A metal ion with 3 nuclei, in a field

An electron spin 1/2 has H = 50 Sᶻ + Σ A S·I (model values, MHz) with 2 × ³¹P (I = 1/2, A = 10) and 1 × ⁵¹V (I = 7/2, A = −12). Bound the lowest energy E at M = Sᶻ + Σ Iᶻ = −3, 0 and 1.

Bounds are rounded outwards (lower ones down, upper ones up), and the pieces' minima and the coefficients in Hψ/ψ are rounded down. Gains and percentages come from the printed bounds.

A star of bonds has no sign problem, so by Perron–Frobenius each group's total spin K is maximal in the lowest state, K = (1, 7/2). Give each a piece A S·K + βSᶻ − μm, with m = Sᶻ + Kᶻ. These sum to H − μM if Σβ = 50 + μ, and then E ≥ μM + the sum of their minima. Their lower Breit–Rabi levels are −A/4 − μm − ½√(A²(K+½)² + 2Aβm + β²), or AK/2 ± β/2 − μm in the stretched states m = ±(K+½). With μ = 0, β = (50, 0) gives E ≥ −30.895 − 21.000 = −51.895 at every M.

Barta's bound is E ≥ min Hψ/ψ for any ψ > 0, with the off-diagonal elements made negative. View a group as 2K qubits with n up, and take ψ = Π zⁿ. To the diagonal energy, flip-flops add −Σ|A|z(2K − n)/2 with the electron up, and −Σ|A|n/(2z) with it down.

M = −3. The basis state Sᶻ = −1/2, Kᶻ = (1, −7/2) gives E ≤ −(50 + 10×1 + 12×7/2)/2 = −51. With μ = −4.9 the minima are:
  A = 10, β = 68.88, at m = −1/2: −2.5 − 2.45 − ½√(15² − 688.8 + 68.88²) ≥ −37.664
  A = −12, β = −23.78, at m = −4 (stretched): −21 + 11.89 − 19.6 ≥ −28.710
So E ≥ −37.664 − 28.710 + 14.7 = −51.674. With z = (6.9, 0.512), Hψ/ψ is at least:
  electron up, Σn = 1: −49.504 + 39.5n₁ − 2.928n₂, least at (0, 1): −52.432
  electron down, Σn = 2: −41 − 5.725n₁ − 5.719n₂, least at (2, 0): −52.45
So E ≥ −52.45 by Barta. Diagonalizing 5 states certifies [−51.67011, −51.67010], with ⟨Kᶻ⟩ ≈ (0.97, −3.48).

M = 0. The basis state Sᶻ = −1/2, Kᶻ = (1, −1/2) gives E ≤ −(50 + 10×1 + 12×1/2)/2 = −33. With μ = 3.8 the minima are:
  A = 10, β = 10, at m = 1/2: −2.5 − 1.9 − ½√(15² + 100 + 10²) ≥ −14.708
  A = −12, β = 43.8, at m = −1: 3 + 3.8 − ½√(48² + 1051.2 + 43.8²) ≥ −29.510
So E ≥ −14.708 − 29.510 = −44.218. With z = (2.2, 2.2), Hψ/ψ is at least:
  electron up, Σn = 4: −73.4 + 16n₁ + 7.2n₂, least at (0, 4): −44.6
  electron down, Σn = 5: −41 − 7.273n₁ + 3.272n₂, least at (2, 3): −45.73
So E ≥ −45.73 by Barta. Diagonalizing 6 states certifies [−41.0990, −41.0989], with ⟨Kᶻ⟩ ≈ (0.91, −0.51).

M = 1. The basis state Sᶻ = −1/2, Kᶻ = (1, 1/2) gives E ≤ −(50 + 10×1 − 12×1/2)/2 = −27. With μ = 4.5 the minima are:
  A = 10, β = 7.5, at m = 1/2: −2.5 − 2.25 − ½√(15² + 75 + 7.5²) ≥ −14.188
  A = −12, β = 47, at m = 1: 3 − 4.5 − ½√(48² − 1128 + 47²) ≥ −30.591
So E ≥ −14.188 − 30.591 + 4.5 = −40.279. With z = (1.9, 2.7), Hψ/ψ is at least:
  electron up, Σn = 5: −91.4 + 14.5n₁ + 10.2n₂, least at (0, 5): −40.4
  electron down, Σn = 6: −41 − 7.632n₁ + 3.777n₂, least at (2, 4): −41.156
So E ≥ −41.156 by Barta. Diagonalizing 6 states certifies [−36.8572, −36.8571], with ⟨Kᶻ⟩ ≈ (0.89, 0.47).

Each bound's distance from the upper end of E's enclosure, relative to that end's gain below the basis state. The last two bounds optimize a log ψ that is quadratic in the n's:
M | gain | pieces | Barta | quadratic, lower | quadratic, upper
−3 | 0.6701 | 0.58% | 116% | −51.67011 (<0.01%) | −51.67010 (<0.01%)
0 | 8.0989 | 39% | 57% | −41.37 (3.3%) | −41.0960 (0.036%)
1 | 9.8571 | 35% | 44% | −37.11 (2.6%) | −36.8548 (0.023%)